3 particles with the Gaussian core exp(−4r²) in a periodic 2D cell

3 identical classical particles lie in a periodic cell of area 3, which is a 1 : 3 rectangle. They and their images interact by v(r) = exp(−4r²). Enclose e₀, the least value of the energy per particle e.

Bounds, including those on the frustration, are rounded outwards (lower ones down, upper ones up). Gaps come from the printed bounds.

The edges are 1, 3, and the wave exp(2πik·x) with indices (n₁ n₂) has k² = q/9, where q = 9n₁² + n₂². Take Ewald's split v = s + w with s = v and w = 0, as this Gaussian is narrow, and let a hat denote the Fourier transform. Then e = b + ½ Σ s(r) + ½ Σ m ŵ(k). The first sum is over a particle's partners and images, averaged over particles, and the second over k ≠ 0, with m = |Σ exp(2πik·x)|²/9. The constant is b = [ŵ(0) − w(0)]/2 = 0. Both sums are nonnegative, and a particle's own images give 0.0183, so e₀ ≥ 0.0183.

A Bravais lattice fits if its reciprocal basis has integer indices with determinant ±3. The best found are:
basis | q | first three r (partners) | ½ Σ s | e, at most
(0 3) (1 1) | 9, 10 | 1 (2), 1.054 (2), 1.202 (2) | 0.0331703 | 0.03318
(1 0) (0 3) | 9, 9 | 1 (4), 1.414 (4), 2 (4) | 0.037302 | 0.03731
(0 1) (3 0) | 1, 81 | 0.333 (2), 0.667 (2), 1 (2) | 0.8293 | 0.830
None of 303 numerical descents beats the first.

Following Delsarte and Yudin, move a function g(x) = Σ g_k cos(2πk·x)/3 from the first sum to the second. Both stay nonnegative if g lies below s summed over images and g_k ≥ −ŵ(k), and the bound rises by [g₀ − g(0)]/2. Linear programs find g, and Taylor bounds on boxes prove the inequality. Gaps are relative to the 0.0332 between b and the upper bound. The relaxed (dual) optimum can give an unused wave an impossible m ≤ −0.002, and the first with k² < 5.5 is named.
q up to | waves | lower bound | gap | violated | seconds
1 | 2 | 0.03178 | 4.2% | m(1 0) = −0.33 | 0.2
4 | 4 | 0.03179 | 4.2% | m(1 0) = −0.33 | 0.09
10 | 12 | 0.03293 | 0.75% | m(1 3) = −0.0045 | 0.1
18 | 22 | 0.03295 | 0.69% | m(1 6) = −0.011 | 0.1
25 | 28 | no gain | – | m(1 6) = −0.011 | 0.05
45 | 52 | 0.03298 | 0.60% | – | 0.1
So 0.03298 ≤ e₀ ≤ 0.03318.

Some waves of the best certificate, with m averaged over those related by symmetry (uncertified; 0 means zero within the solvers' tolerance):
indices | number | q | k | g_k | m, relaxed | m, trial
(0 1) | 2 | 1 | 0.333 | 0.0918 | 0 | 0
(0 2) | 2 | 4 | 0.667 | 0 | 0.0017 | 0
(0 3) | 2 | 9 | 1.000 | 0 | 1.0 | 1
(1 0) | 2 | 9 | 1.000 | 0 | 0.011 | 0
(1 1) | 4 | 10 | 1.054 | 0 | 0.47 | 0.50
(1 2) | 4 | 13 | 1.202 | 0 | 0.54 | 0.50
(0 4) | 2 | 16 | 1.333 | 0 | 0.0040 | 0
(1 3) | 4 | 18 | 1.414 | 0 | 0.0079 | 0
(0 5) | 2 | 25 | 1.667 | 0 | 0.0079 | 0
Over all waves, and from unrounded values, the trial's ½ Σ (ŵ + g_k) m is 1% of the gap, and its pairs' s − g is the rest.

The infinite triangular crystal has e = 0.029597. This cell provably frustrates it, by between 0.00338 and 0.00359 per particle.